A band-filling lower bound for the attractive Hubbard model on the anisotropic triangular lattice at n = 1

Spin-½ electrons move on an infinite two-dimensional lattice. The bond vectors, in the lattice basis, are of two types:
  α (sides): (1,0), (0,1), with t = 1
  β (one diagonal): (1,1), with t = 0.3
Each site has six bonds.

  H = −Σ_bonds t T_ij + Σ_sites U d_i,

with T_ij = Σ_σ (c†_iσ c_jσ + h.c.), n_i = n_i↑ + n_i↓ and d_i = n_i↑ n_i↓. Here U = −3. There is n = 1 electron per site, and e is the ground-state energy per site. How well does Pauli's principle for the Hubbard operators bound e?

Bounds are rounded outwards (lower ones down, upper ones up). Gaps and percentages come from the printed numbers.

All sites are equivalent, so a ground state averaged over lattice symmetries and spin rotations has ⟨n_iσ⟩ = 1/2. Split c_σ into ξ_σ = c_σ(1 − n_−σ) and η_σ = c_σ n_−σ. Their mean anticommutators are 1/2 and 1/2, with no cross term. On a site Σ_σ η†η = 2d and ξ†η = 0, so for any μ and λ, H − μN is a quadratic form in (ξ, η). Each level ε of the hopping matrix gives it the block [[ε − μ, ε − λ], [ε − λ, ε − μ − 1.5]]. Since 0 ≤ A†A ≤ {A, A†} for any sum A of these operators, the matching block of occupations lies between 0 and diag(1/2, 1/2). Its least energy f is the sum of the negative eigenvalues of that diagonal matrix times the form's block. They solve E² − τE + D = 0, with τ the product's trace and D its determinant. With both spins,
  e ≥ μ + 2 avg f(ε),
where avg is the mean over the levels.

The band is ε = −2 cos k₁ − 2 cos k₂ − 0.6 cos(k₁ + k₂). Let w sum the products of t over the walks of j steps from the origin to each site. By j:
    1: 1 on (−1,0), (0,−1), (0,1), (1,0); 0.3 on (−1,−1), (1,1). Σw² = 4.18.
    2: 4.18 on (0,0); 2 on (−1,−1), (−1,1), (1,−1), (1,1); 1 on (−2,0), (0,−2), (0,2), (2,0); 0.6 on (−2,−1), (−1,−2), (−1,0), (0,−1), (0,1), (1,0), (1,2), (2,1); 0.09 on (−2,−2), (2,2). Σw² = 40.3686.
    3: 9.54 on 4 sites; 3.681 on (−1,−1), (1,1); 3.6 on (0,0); 3.27 on 4 sites; 3 on 4 sites; 1.8 on 8 sites; 1 on 4 sites; 0.9 on 4 sites; 0.27 on 4 sites; 0.027 on (−3,−3), (3,3). Σw² = 516.33058.
    4: 40.3686 on (0,0); 27.24 on (−1,−1), (1,1); 26.16 on (−1,1), (1,−1); 17.62 on 4 sites; 14.724 on 4 sites; 11.124 on 4 sites; 8.1924 on (−2,−2), (2,2); 6 on (−2,2), (2,−2); 5.08 on 4 sites; 4.8 on 4 sites; 4 on 4 sites; 3.708 on 4 sites; 3.6 on 4 sites; 1.2 on 4 sites; 1.08 on (−3,−3), (3,3); 1 on 4 sites; 0.54 on 4 sites; 0.108 on 4 sites; 0.0081 on (−4,−4), (4,4). Σw² ≈ 7672.1.
The moment M_j = avg ε^j is (−1)^j w at the start, and M_2j = Σw². These and longer walks give M_1 = 0, M_2 = 4.18, M_3 = −3.6, M_4 = 40.3686, M_5 = −75.24, M_6 = 516.33058, M_7 ≈ −1398.1 and M_8 ≈ 7672.1. Numbers marked ≈ are rounded from exact fractions, which the later steps use.

A site's |t| add up to 4.6, so x = ε/4.6 lies in [−1, 1], and any polynomial p(x) ≤ f there gives a bound. It suffices that p ≤ 0, p ≤ τ and p² − τp + D ≥ 0, which exact root isolation confirms. The mean of x^j is M_j/4.6^j, shown rounded where it is long.
  μ = −0.7, λ = 0: τ = ε − 0.05, D = −0.025ε − 0.14, p = −2.428x² + 2.3x − 0.635, and −0.7 + 2(−0.635 − 2.428 × 0.197543) gives e ≥ −2.9293.
  μ = −0.7, λ = 0.1: τ = ε − 0.05, D = 0.025ε − 0.1425, p = 1.448x⁴ − 0.088x³ − 3.267x² + 2.437x − 0.537, and −0.7 + 2(−0.537 − 3.267 × 0.197543 − 0.088 × (−0.0369853) + 1.448 × 0.0901597) gives e ≥ −2.7972.
  μ = −0.6, λ = 0.1: τ = ε − 0.15, D = −0.025ε − 0.1375, p = −3.483x⁶ − 0.326x⁵ + 5.573x⁴ + 0.033x³ − 4.419x² + 2.458x − 0.51, and −0.6 + 2(−0.51 − 4.419 × 0.197543 + 0.033 × (−0.0369853) + 5.573 × 0.0901597 − 0.326 × (−0.0365308) − 3.483 × 0.0544980) gives e ≥ −2.7193.
For the last, with each entry rounded from its exact value:
ε | τ | D | roots | f | p
−4.6 | −4.750 | −0.023 | −4.755, 0.005 | −4.755 | −5.004
−3.45 | −3.600 | −0.051 | −3.614, 0.014 | −3.614 | −3.632
−2.3 | −2.450 | −0.080 | −2.482, 0.032 | −2.482 | −2.544
−1.15 | −1.300 | −0.109 | −1.379, 0.079 | −1.379 | −1.380
0 | −0.150 | −0.138 | −0.453, 0.303 | −0.453 | −0.510
1.15 | 1.000 | −0.166 | −0.145, 1.145 | −0.145 | −0.151
2.3 | 2.150 | −0.195 | −0.087, 2.237 | −0.087 | −0.098
3.45 | 3.300 | −0.224 | −0.066, 3.366 | −0.066 | −0.072
4.6 | 4.450 | −0.253 | −0.056, 4.506 | −0.056 | −0.674

Upper bounds come from trial states. Uncorrelated sites, filled at random so as to minimize just the on-site terms, have energy −1.5. A BCS state (on-site pair amplitudes up to 0.28) gives e ≤ −2.4753. Separate strips holding 5/6 of the bonds, in matrix-product states of bond dimension 50, give e ≤ −2.3599. A gap is the distance from a lower bound to −2.4753, relative to the energy −1.5 + 2.4753 = 0.9753 gained over the uncorrelated sites.

Higher degrees use longer walks:
highest degree allowed | μ | λ | lower bound | gap | seconds
2 | −0.7 | 0 | −2.9293 | 47% | 0.3
4 | −0.7 | 0.1 | −2.7972 | 33% | 0.2
6 | −0.6 | 0.1 | −2.7193 | 25% | 0.2
8 | −0.44 | 0.32 | −2.6886 | 22% | 0.3
12 | −0.5 | 0.28 | −2.6677 | 20% | 0.7
16 | −0.49 | 0.26 | −2.6637 | 19% | 0.8
24 | −0.53 | 0.26 | −2.6622 | 19% | 2

Bounding the two parts of H separately gives −1.6722 for the free band (at degree 24) and −1.5 for the on-site term, or −3.1722 together, a gap of 71%. The table's last row closes 73% of that. With λ = μ, so that no multiple of ξ†η = 0 is added to H − μ Σ c†c, degree 24 gives −2.9076 in place of −2.6622.

Anderson's bound instead spreads one cell of H − μN over equivalent terms of an operator h on the sites 00 01 10 11 12 21, numbered from 1, and takes its lowest level over all particle numbers. Sites are named by position, so 10 is the site at (1,0). The best weights, at μ = −1.35, round to
  h = −0.26(T_12 + T_13)/2 − 0.99(T_24 + T_34)/2 − 0.75(T_45 + T_46)/2 − 0.29 T_14 − 0.01(T_25 + T_36)/2 − 0.34 d_1 − 0.22(d_2 + d_3)/2 − 2.39 d_4 − 0.05(d_5 + d_6)/2 + 0.1 n_1 + 0.1(n_2 + n_3)/2 + 1.12 n_4 + 0.03(n_5 + n_6)/2.
With 0, 1, 2, … electrons the lowest levels are about 0.00, −0.57, −1.49, −1.53, −1.615, −1.608, −1.615, −1.605, −1.609, −1.51, −1.46, −0.71, −0.30. The proved minimum gives e ≥ −1.6146 − 1.35 = −2.9646. A separate certificate, not shown, has less rounded coefficients, and its own minimum over all particle numbers gives −2.9642.
Below, U varies, and new upper bounds are from mean-field states.
U | separate parts | degree 24 | cluster | upper bound
−0.75 | −2.0472 | −1.8792 | −2.2839 | −1.8446
−1.5 | −2.4222 | −2.1193 | −2.4961 | −2.0350
−3 | −3.1722 | −2.6622 | −2.9642 | −2.4753
−6 | −4.6722 | −3.8830 | −4.0377 | −3.6144
−12 | −7.6722 | −6.5781 | −6.5775 | −6.3359
The cluster beats the degree-24 bound at U = −12.

Result: −2.6622 ≤ e ≤ −2.4753, a gap of 19%. The lower bound comes from band filling at degree 24, by a separate certificate that is not shown.